Replacing the long-range repulsion in a 14-dot piece of the square lattice by a short-range lower bound

The dots, with one orbital each, lie on a square grid:

             1
 2   3   4   5   6   7
 8   9  10      11  12
    13  14

The 17 nearest-neighbour bonds are 2–3–4–5–6–7, 8–9–10, 11–12, 13–14, 1–5, 2–8, 3–9, 4–10, 6–11, 7–12, 9–13 and 10–14. The Hamiltonian is H = −t Σ hᵢⱼ + U Σ nᵢ↑nᵢ↓ + Σ Vᵢⱼnᵢnⱼ, where hᵢⱼ = Σσ (c†ᵢσ cⱼσ + h.c.) hops along a bond. Here t = 1 and U = 20, so energies are in units of t. The last sum has each pair of dots once. At r spacings apart, Vᵢⱼ is 6/r rounded to 0.01.

E₀ is the lowest energy of this finite extended Hubbard model with three electrons. How much of the repulsion can a short-range model keep, while staying below it as an operator?

Bounds are rounded outwards (lower ones down, upper ones up), and the uniform repulsion W is rounded down. Errors come from the printed numbers.

Up to one-body terms the repulsion is ½Σᵢⱼ Vᵢⱼnᵢnⱼ, with Vᵢᵢ = U. Some of its rows are:
dot 1: 20.00, 1.90, 2.68, 4.24, 6.00, 4.24, 2.68, 1.66, 2.12, 2.68, 2.68, 2.12, 1.66, 1.90
dot 2: 1.90, 20.00, 6.00, 3.00, 2.00, 1.50, 1.20, 6.00, 4.24, 2.68, 1.46, 1.18, 2.68, 2.12
dot 3: 2.68, 6.00, 20.00, 6.00, 3.00, 2.00, 1.50, 4.24, 6.00, 4.24, 1.90, 1.46, 3.00, 2.68
dot 4: 4.24, 3.00, 6.00, 20.00, 6.00, 3.00, 2.00, 2.68, 4.24, 6.00, 2.68, 1.90, 2.68, 3.00
dot 5: 6.00, 2.00, 3.00, 6.00, 20.00, 6.00, 3.00, 1.90, 2.68, 4.24, 4.24, 2.68, 2.12, 2.68
dot 6: 4.24, 1.50, 2.00, 3.00, 6.00, 20.00, 6.00, 1.46, 1.90, 2.68, 6.00, 4.24, 1.66, 2.12

Put xᵢ = nᵢ − ρᵢ, with ρ = (0.03, 0.42, 0.21, 0.15, 0.06, 0.17, 0.37, 0.24, 0.16, 0.19, 0.12, 0.33, 0.24, 0.31) rounded from the density of H's numerical ground state, so that Σxᵢ = 0; all eigenvalues below are on such neutral vectors. If V − W is positive semidefinite on them, dropping ½x·(V − W)x can only lower the energy. This is Onsager's argument, and it leaves the repulsion W and a one-body potential. The simpler model's ground state, tried in the full H, also gives an upper bound. A uniform on-site W can be as large as V's least eigenvalue, 11.373, whose charge pattern is (0.003, 0.24, −0.44, 0.40, −0.17, 0.11, −0.05, −0.22, 0.49, −0.39, −0.01, 0.02, −0.21, 0.22). With W = 11.37, the dropped term's mean in H's numerical ground state is spread over V's eigenvectors as follows.

eigenvalue v | ⟨x²⟩ along it | ½(v − 11.37)⟨x²⟩
11.373 | 0.2023 | 0.0003
11.940 | 0.1998 | 0.057
12.600 | 0.2170 | 0.133
12.822 | 0.2403 | 0.174
13.851 | 0.1375 | 0.171
14.486 | 0.2410 | 0.375
15.098 | 0.2564 | 0.478
15.414 | 0.2044 | 0.413
15.899 | 0.1933 | 0.438
17.842 | 0.1280 | 0.414
22.103 | 0.0800 | 0.429
22.977 | 0.0804 | 0.467
32.488 | 0.0158 | 0.167

A small semidefinite program then chooses, for each of three ranges, a W that is positive semidefinite on neutral vectors and makes that mean nearly least, and V − W ⪰ 0 is checked exactly after rounding. The longest-ranged W is not shown. The table has each entry where some W isn't 0.

dot or pair | V | W on-site | W up to one bond
1 | 20.00 | 15.65 | 11.94
2 | 20.00 | 12.73 | 16.32
3 | 20.00 | 11.08 | 14.47
4 | 20.00 | 10.75 | 15.34
5 | 20.00 | 11.20 | 14.20
6 | 20.00 | 10.57 | 14.65
7 | 20.00 | 12.84 | 16.50
8 | 20.00 | 13.25 | 14.66
9 | 20.00 | 8.88 | 13.16
10 | 20.00 | 11.83 | 13.63
11 | 20.00 | 12.12 | 14.18
12 | 20.00 | 12.56 | 15.89
13 | 20.00 | 13.68 | 14.72
14 | 20.00 | 12.03 | 16.54
1–5 | 6.00 | 0 | 1.79
2–3 | 6.00 | 0 | 1.78
2–8 | 6.00 | 0 | 2.07
3–4 | 6.00 | 0 | 1.72
3–9 | 6.00 | 0 | 0.97
4–5 | 6.00 | 0 | 2.13
4–10 | 6.00 | 0 | 1.41
5–6 | 6.00 | 0 | 1.95
6–7 | 6.00 | 0 | 1.82
6–11 | 6.00 | 0 | 0.97
7–12 | 6.00 | 0 | 2.36
8–9 | 6.00 | 0 | 0.80
9–10 | 6.00 | 0 | 0.71
9–13 | 6.00 | 0 | 0.60
10–14 | 6.00 | 0 | 1.91
11–12 | 6.00 | 0 | 1.39
13–14 | 6.00 | 0 | 2.26

Each interacting model's energy is certified by Cholesky factorization in every spin sector, in about 0.2 s. The best determinant found gives 0.541, which is 0.233 above the last row's upper bound. Errors are measured from that bound, as shares of this correlation energy.

W | largest eigenvalue of V − W | dropped term's mean in H's state | Σ⟨nᵢ↑nᵢ↓⟩ in the simpler model | E₀ ≥ | E₀ ≤ | lower bound's error
none (Hartree) | 32.49 | 16.203 | 0.87 | −25.767 | 24.892 | 11191%
uniform on-site | 21.12 | 3.716 | 0.01 | −5.582 | 5.133 | 2528%
on-site | 20.68 | 2.962 | 0.01 | −4.113 | 2.707 | 1897%
up to one bond | 14.50 | 0.851 | 0.0007 | −2.135 | 1.547 | 1048%
up to two bonds | 8.26 | 0.326 | 0.0007 | −0.438 | 0.986 | 320%
all of V | 0.00 | 0.000 | 0.002 | 0.307 | 0.308 | –

A lower bound loses the dropped mean plus whatever the simpler model gains by relaxing: in the row “up to one bond”, 0.851 + 1.592 = 2.443. Cutting V off in the fluctuations x, while keeping the one-body potential, isn't safe. Taking U alone or U and the bonds' Vᵢⱼ as W leaves least eigenvalues of −8.63 and −7.18 in V − W, and gives energies of about 5.530 and 1.517, both above E₀.